Bounds on the magnetization curve of the spin-1/2 Heisenberg antiferromagnet on a 1/4-depleted face-centred cubic lattice, J = (1/3, 1/2, 1, 2/3)

Spins 1/2 sit on an infinite face-centred cubic lattice with 1/4 of its sites removed. Its 3D cell has six sites (A1, A2, B1, B2, C1, C2), and B1(−1,0,0) is B1 shifted by (−1,0,0) cells. Each cell's 24 bonds form four symmetry classes:
class 1, J₁ = 1/3: A1–B1, A1–B1(−1,0,0), A1–B2, A1–B2(0,0,1), A2–B1, A2–B1(0,0,−1), A2–B2, A2–B2(1,0,0) (making sheets)
class 2, J₂ = 1/2: B1–C1, B1–C1(0,0,1), B1–C2, B1–C2(1,0,0), B2–C1(0,−1,0), B2–C1(0,−1,1), B2–C2(0,−1,0), B2–C2(1,−1,0) (making sheets)
class 3, J₃ = 1: A1–A2, A1–A2(−1,0,0), A1–A2(0,0,1), A1–A2(−1,0,1) (making sheets)
class 4, J₄ = 2/3: C1–C2, C1–C2(1,0,0), C1–C2(0,0,−1), C1–C2(1,0,−1) (making sheets)
H = Σ J Sᵢ·Sⱼ − h Σ Sᶻᵢ counts each bond once, with ħ = 1. Bound the ground-state energy per site e at every h ≥ 0, and the field h* at which all spins become polarized.

Decimal bounds and ranges are rounded outwards (lower ends down, upper ends up), the cone's coefficient of sin²θ up and its highest h down. Gaps and the trial energy's size come from the rounded bounds.

Let c₁, c₂, c₃, c₄ be the mean of ⟨S·S⟩ over each class, and m that of ⟨Sᶻ⟩, which by site letter is m = (1/3)m(A) + (1/3)m(B) + (1/3)m(C). Then e = (4/9)c₁ + (2/3)c₂ + (2/3)c₃ + (4/9)c₄ − hm. A piece with total spin T has Tᶻ ≤ T, so any rising line under its levels, plotted against T, is an operator inequality in Tᶻ. Averaged over the piece's symmetry copies, it holds for these means in any state. S₁, S₂, … are a piece's spins as listed, and a sum of spins shares its letter with its quantum number.

The bond A1–B1 has levels −3/4, 1/4 at T = 0, 1, so c₁ ≥ max[−3/4, m(A) + m(B) − 3/4].
The bond B1–C1 likewise gives c₂ ≥ max[−3/4, m(B) + m(C) − 3/4].
The bond A1–A2 likewise gives c₃ ≥ max[−3/4, 2m(A) − 3/4].
The bond C1–C2 likewise gives c₄ ≥ max[−3/4, 2m(C) − 3/4].
(a) On the square pyramid {B1, A1, A1(1,0,0), A2, A2(0,0,1)}, K = S₂+S₃, L = S₄+S₅ and T = S₁+K+L give S₁·K + S₁·L + K·L = (1/2)T(T+1) − (1/2)L(L+1) − (1/2)K(K+1) − 3/8. Its lowest level for each T is −2, −1/2, 2 at T = 1/2, 3/2, 5/2, and Tᶻ averages to 4m(A) + m(B). So
  4c₁ + 4c₃ ≥ max[−2, 6m(A) + (3/2)m(B) − 11/4, 10m(A) + (5/2)m(B) − 17/4].
(b) The square pyramid {B1, C1, C1(0,0,1), C2, C2(1,0,0)} has the levels of (a), and Tᶻ averages to m(B) + 4m(C). So
  4c₂ + 4c₄ ≥ max[−2, (3/2)m(B) + 6m(C) − 11/4, (5/2)m(B) + 10m(C) − 17/4].
(c) On the four-arm star {A1, A2, A2(−1,0,0), A2(0,0,1), A2(−1,0,1)}, K = S₂+S₃+S₄+S₅ and T = S₁+K give S₁·K = (1/2)T(T+1) − (1/2)K(K+1) − 3/8. Its lowest level for each T is −1, −3/2, 1 at T = 1/2, 3/2, 5/2, and Tᶻ averages to 5m(A). So
  4c₃ ≥ max[−3/2, (25/2)m(A) − 21/4].
(d) The square pyramid {C1, B1, B2(0,1,0), C2, C2(1,0,0)} has the levels of (a), and Tᶻ averages to 2m(B) + 3m(C). So
  6c₂ + 2c₄ ≥ max[−2, 3m(B) + (9/2)m(C) − 11/4, 5m(B) + (15/2)m(C) − 17/4].

Minimizing e under these, with c₁ ≤ 1/4, c₂ ≤ 1/4, c₃ ≤ 1/4, c₄ ≤ 1/4, |m(A)| ≤ 1/2, |m(B)| ≤ 1/2 and |m(C)| ≤ 1/2, gives a broken line:
h | optimal c₁, c₂, c₃, c₄ | optimal m(A), m(B), m(C) | e ≥
0 to 3/4 | −1/8, −1/4, −3/8, −1/4 | 0, 1/2, −1/6 | −7/12 − (1/9)h
3/4 to 2 | −1/8, −1/16, −3/8, −7/16 | 0, 1/2, 0 | −13/24 − (1/6)h
2 to 9/4 | 5/32, −1/16, −3/8, −7/16 | 3/16, 1/2, 0 | −5/12 − (11/48)h
9/4 to 11/4 | 5/32, 0, −3/8, −1/4 | 3/16, 1/2, 1/6 | −7/24 − (41/144)h
11/4 to 10/3 | 5/32, 3/32, −3/8, −7/32 | 3/16, 1/2, 1/4 | −31/144 − (5/16)h
10/3 to 15/4 | 1/8, 3/32, −1/4, −7/32 | 1/4, 1/2, 1/4 | −7/48 − (1/3)h
15/4 to 14/3 | 1/8, 1/4, −1/4, 1/4 | 1/4, 1/2, 1/2 | 1/6 − (5/12)h
above 14/3 | 1/4, 1/4, 1/4, 1/4 | 1/2, 1/2, 1/2 | 5/9 − (1/2)h
As e is concave in h, and its slope is at least −1/2, only the corners need proof, each by a positive combination of the inequalities. For example:
  h = 0: e = (4/9)(c₁ + c₃) + (1/3)(c₂ + c₄) + (2/9)c₃ + (1/9)(3c₂ + c₄) ≥ −2/9 − 1/6 − 1/12 − 1/9 = −7/12
  h = 11/4: e = (25/72)(−m(B)) + (1/8)(c₃ − 2m(A)) + (1/18)(8c₁ + 8c₃ − 12m(A) − 3m(B)) + (1/24)(8c₂ + 8c₄ − 3m(B) − 12m(C)) + (7/72)c₃ + (1/36)(12c₂ + 4c₄ − 10m(B) − 15m(C)) ≥ −25/144 − 3/32 − 11/36 − 11/48 − 7/192 − 17/72 = −619/576
  h = 14/3: e = (11/18)(−m(B)) + (2/3)(c₂ − m(B) − m(C)) + (2/9)(c₃ − 2m(A)) + (4/9)(c₄ − 2m(C)) + (1/18)(8c₁ + 8c₃ − 20m(A) − 5m(B)) ≥ −11/36 − 1/2 − 1/6 − 1/3 − 17/36 = −16/9

Trial states give upper bounds. In the cone state the spins have azimuth 0° at A1, 160° at A2, 260° at B1, 260° at B2, 10° at C1, 145° at C2 in every cell, and one polar angle θ. So e ≤ −0.3181 sin²θ + (5/9) cos²θ − (1/2)h cos θ, which is least at cos θ ≈ 0.2862 h, up to 1.
State 1 has A1 and C1 down and the rest up: c₁ = 0, c₂ = 0, c₃ = −1/4, c₄ = −1/4 and m = 1/6, so e ≤ −5/18 − (1/6)h.
State 2 has all spins up: c₁ = 1/4, c₂ = 1/4, c₃ = 1/4, c₄ = 1/4 and m = 1/2, so e ≤ 5/9 − (1/2)h.

The pieces are added one at a time below. Gaps are relative to 0.318, the size of the trial energy at h = 0. The last column is what the inequalities allow once e is at most the trial energy, before that is rounded.
h | e ≥ from bonds | with (a) | with (b) | with (c) | with (d) | e ≤ | gap | m over its saturated value
0 | −1.667 | −1.223 | −0.778 | −0.695 | −0.584 | −0.318 (cone) | 84% | ≤ 0.55
1 | −1.667 | −1.223 | −0.834 | −0.750 | −0.709 | −0.444 (state 1) | 83% | ≤ 0.70
2 | −1.667 | −1.250 | −1.000 | −0.917 | −0.875 | −0.611 (state 1) | 83% | 0.02 to 0.88
3 | −1.667 | −1.389 | −1.195 | −1.174 | −1.153 | −0.961 (cone) | 60% | 0.26 to 0.98
4 | −1.778 | −1.612 | −1.500 | −1.500 | −1.500 | −1.444 (state 2) | 18% | 0.59 to 1.00

Above h = 14/3 the lower bound equals the polarized state's energy, so h* ≤ 14/3 < 4.667. The cone is lower than that state up to h = 3.494. Small tilts εu, with u = 1, −1, 0, 0, 0, 0 on A1, A2, B1, B2, C1, C2, do better. As Σ(uᵢ − uⱼ)² is 8, 0, 16 and 0 by class, they change a cell's energy by ε²/2 times hΣSᵢuᵢ² − ΣJSᵢSⱼ(uᵢ − uⱼ)² = h − 14/3, which is negative for h < 14/3. So h* = 14/3 exactly.